Is there a gap in a qubit chain with the moves 010 ↔ 100 and 011 ↔ 101?

Each site of an infinite chain has the states |0⟩, |1⟩, and H = Σhᵢ, where hᵢ acts on 3 consecutive sites as P₁ + P₂ + P₃, with orthogonal projectors on
P₁: 3|010⟩ − 2|100⟩
P₂: 2|011⟩ − 3|101⟩
P₃: |111⟩
Bound Δ, the infimum of the positive spectrum over all finite defects and domain walls between zero-energy states.

All bounds are rounded outwards (lower ones down, upper ones up). The percentage width comes from the printed bounds, as does the percentage after “at least”, which is rounded down.

The moves conserve the count N(1). Up to period 3, the repeating pattern on which no term acts is 0.

Upper bounds. H maps a finite defect in such patterns only to other shapes and positions of it, and any positive level among these is at least Δ (z is the Bloch phase per step, tried at ±1). A search of hundreds of defects for low levels gave this example:
- …000 1 000… only hops, in steps of 1. On it 13H = 13 − 6z − 6z⁻¹. At z = 1 this is 1/13.

On 4 sites, h₁+h₂ splits the strings on which it acts into connected classes:
0010 0100 1000: [[9,−6,0], [−6,13,−6], [0,−6,4]]/13, eigenvalues 0, 7/13, 19/13
0011 0101 1001 (and 1 more with this spectrum): [[4,−6,0], [−6,18,−6], [0,−6,4]]/13, eigenvalues 0, 4/13, 22/13
0111 1011 1101: [[17,−6,0], [−6,13,−6], [0,−6,9]]/13, characteristic polynomial (x − 1)(169x² − 338x + 81), eigenvalues (13 − 2√22)/13, 1, (13 + 2√22)/13
1110: 1
1111: 2

On 5 sites, h₁+h₂+h₃ has these lowest classes:
00010 00100 01000 10000: [[9,−6,0,0], [−6,13,−6,0], [0,−6,13,−6], [0,0,−6,4]]/13, characteristic polynomial x(x − 1)(169x² − 338x + 97), eigenvalues 0, (13 − 6√2)/13, 1, (13 + 6√2)/13
00011 00101 01001 10001: [[4,−6,0,0], [−6,18,−6,0], [0,−6,13,−6], [0,0,−6,4]]/13, characteristic polynomial x(x − 1)(13x² − 26x + 4), eigenvalues 0, (13 − 3√13)/13, 1, (13 + 3√13)/13
00110 01010 01100 10010 10100 11000: [[4,−6,0,0,0,0], [−6,27,−6,−6,0,0], [0,−6,8,0,−6,0], [0,−6,0,13,−6,0], [0,0,−6,−6,22,−6], [0,0,0,0,−6,4]]/13, eigenvalues 0.00863, 0.184, 0.435, 0.863, …
00111 01011 01101 10011 10101 11001: [[17,−6,0,0,0,0], [−6,22,−6,−6,0,0], [0,−6,13,0,−6,0], [0,−6,0,8,−6,0], [0,0,−6,−6,27,−6], [0,0,0,0,−6,4]]/13, eigenvalues 0.0734, 0.327, 0.835, 1.14, …
01110 10110 11010 11100: [[17,−6,0,0], [−6,13,−6,0], [0,−6,18,−6], [0,0,−6,17]]/13, characteristic polynomial (x − 1)(x − 2)(13x² − 26x + 9), eigenvalues (13 − 2√13)/13, 1, (13 + 2√13)/13, 2

Lower bounds. Let εₘ be the least nonzero level of m consecutive terms with open ends. Terms more than 2 apart commute, so their products are ≥ 0, and ‖h‖ ≤ 1. Squaring the block and adding its translates, as Knabe did, then gives Δ ≥ (mεₘ − 2²)/(m − 2), which no length below makes positive. More flexibly, a semidefinite program makes Σᵢⱼhᵢhⱼ/(m − |i − j|) − γΣhᵢ/m + Y⊗1 − 1⊗Y ≥ 0 on the block, where Y acts on the excited states of m − 1 terms, within each class of strings that they connect. Over all translates Y cancels and only distant products are missing, so H² ≥ γH and Δ ≥ γ.
m | largest matrix | εₘ ≥ | in the class of | unknowns in Y | γ | seconds
3 | 6 | 0.00863 | 00110 | 17 | fails (≈ −1.0) | 0.04
4 | 10 | 0.0123 | 000110 | 76 | 0.0311 | 0.09
5 | 20 | 0.0137 | 0000110 | 272 | 0.0526 | 0.2
6 | 35 | 0.0141 | 00000110 | 974 | 0.0620 | 0.7
7 | 70 | 0.0142 | 000000111 | 3544 | 0.0690 | 9
8 | 126 | 0.0141 | 0000000111 | – | not run | 0.1
9 | 252 | 0.0141 | 00000000111 | – | not run | 0.3

What mattered at m = 6. Each version of that inequality is limited by a worst block state (uncertified), whose products at distance 0, 1, … add up to about the best γ, in units of its energy. With Y = 0 it has 23, 14, 37, 18, 6, 2% of its energy on successive terms, whereas Y forces equal shares.
version | % of its energy in the leading parts of h | products by distance | γ
Y = 0 | P₁: 79, P₂: 21 | 1.000, −0.268, −1.144, 0.005, 0.001, 0.0001 | none
no products beyond distance 2 | P₁: 92, P₂: 8 | 1.0000, −0.8293, −0.1365 | 0.0341
full | P₁: 97, P₂: 3 | 1.0000, −0.6608, −0.2836, 0.0022, 0.0020, 0.0022 | 0.0620

So 0.0690 ≤ Δ ≤ 1/13, a width of 10% of the upper bound. The level ε₉ ≤ 0.0142, with 22, 14, 37, 17, 6, 2, 1, 1, <1% of its energy on successive terms, lies at least 79% below Δ: the ends put it inside the bulk gap.